Casimir inequalities for the spin-(3/2, ½, 3/2) Heisenberg trimerized chain

Each cell n ∈ ℤ has spins aₙ, bₙ and cₙ of lengths 3/2, ½ and 3/2 (ħ = 1), and

H = Σₙ [2 (aₙ·bₙ + bₙ·cₙ) + cₙ·aₙ₊₁].

Bound the ground-state energy per cell, e, in exact rationals by adding angular momenta.

Bounds and percentage ranges are rounded outwards (lower ends down, upper ends up), but a fraction's decimal after ≈ is rounded to the nearest. The gap and percentages come from the printed bounds.

Averaged over n, let x = ⟨aₙ·bₙ + bₙ·cₙ⟩/2 and y = ⟨cₙ·aₙ₊₁⟩, so that e = 4x + y. A block here is two groups of spins, with one coupling inside each and one between them. The pairs in a group of total length A add up to [A(A + 1) − Σs(s + 1)]/2, and groups of lengths A ≥ B have a scalar product in [−B(A + 1), AB]. A block's lowest level, averaged over its images under the lattice's symmetries, is a linear inequality on the means, and a linear program combines these.

Single bonds give x ≥ −5/4 and y ≥ −15/4, so e ≥ −5 − 15/4 = −35/4 = −8.75.

Blocks of three spins:
- b₁·(a₁ + c₁) ≥ −½×(3 + 1), so x ≥ −1 (the last optimum had −5/4).
- c₁·(b₁ + a₂) ≥ −3/2×(2 + 1), so x + y ≥ −9/2 (was −5).
Then e = 3x + (x + y) ≥ −3 − 9/2 = −15/2 = −7.5. An optimal point is x = −1, y = −7/2. Such blocks of four, five or six gain nothing in x and y alone.

All two-group blocks of up to six among seven consecutive spins (ordered a₁, b₁, c₁, a₂, …), with 12 unknowns, stay at −15/2.

From above, take products of blocks in which two groups at full length are coupled to their least total spin. The projection theorem gives the moments, and a bond between blocks has their product. Periods of 1, 2 and 3 cells were searched.
- Single spins, repeated every two cells: point a₁, c₁, b₂ up and b₁, a₂, c₂ down. Then x = −3/4 and y = −9/4, so e ≤ −21/4 = −5.25.
- Pairs: nothing lower was found.
- Up to five spins, repeated every two cells: couple a₁ + c₁ (spin 3) with b₁ to total spin 5/2, pointing up, so that, for example, ⟨a₁·b₁⟩ = −1, ⟨aᶻ₁⟩ = 10/7 and ⟨bᶻ₁⟩ = −5/14; likewise a₂ + c₂ with b₂, pointing down. Then x = −1 and y = −100/49, so e ≤ −296/49 ≈ −6.0408.

Numerically, weighted clusters of 8 spins certify e ≥ −7.075 (0.2 s for the best cluster tried), and a matrix-product state of bond dimension 32 certifies e ≤ −6.991 (1 s). The gap between the rational bounds −15/2 and −296/49 is 1.46, about 21% of |e| ≈ 6.991. By the numerical bounds, the rational lower bound's own error is 29 to 35% of that gap.

The matrix-product state has x = −0.939 and y = −3.235 (uncertified). Its excess over −15/2 is the sum of each inequality's slack times its multiplier:

inequality | slack | multiplier | product
x ≥ −1 | 0.061 | 3 | 0.183
x + y ≥ −9/2 | 0.326 | 1 | 0.326

These products, from the rounded means, add up to 0.509.

With coupling J on the y bonds, e = 4x + Jy. The inequalities above give:

J | optimal x, y | e ≥
0 to 4 | −1, −7/2 | −4 − (7/2)J
4 to 8 | −3/4, −15/4 | −3 − (15/4)J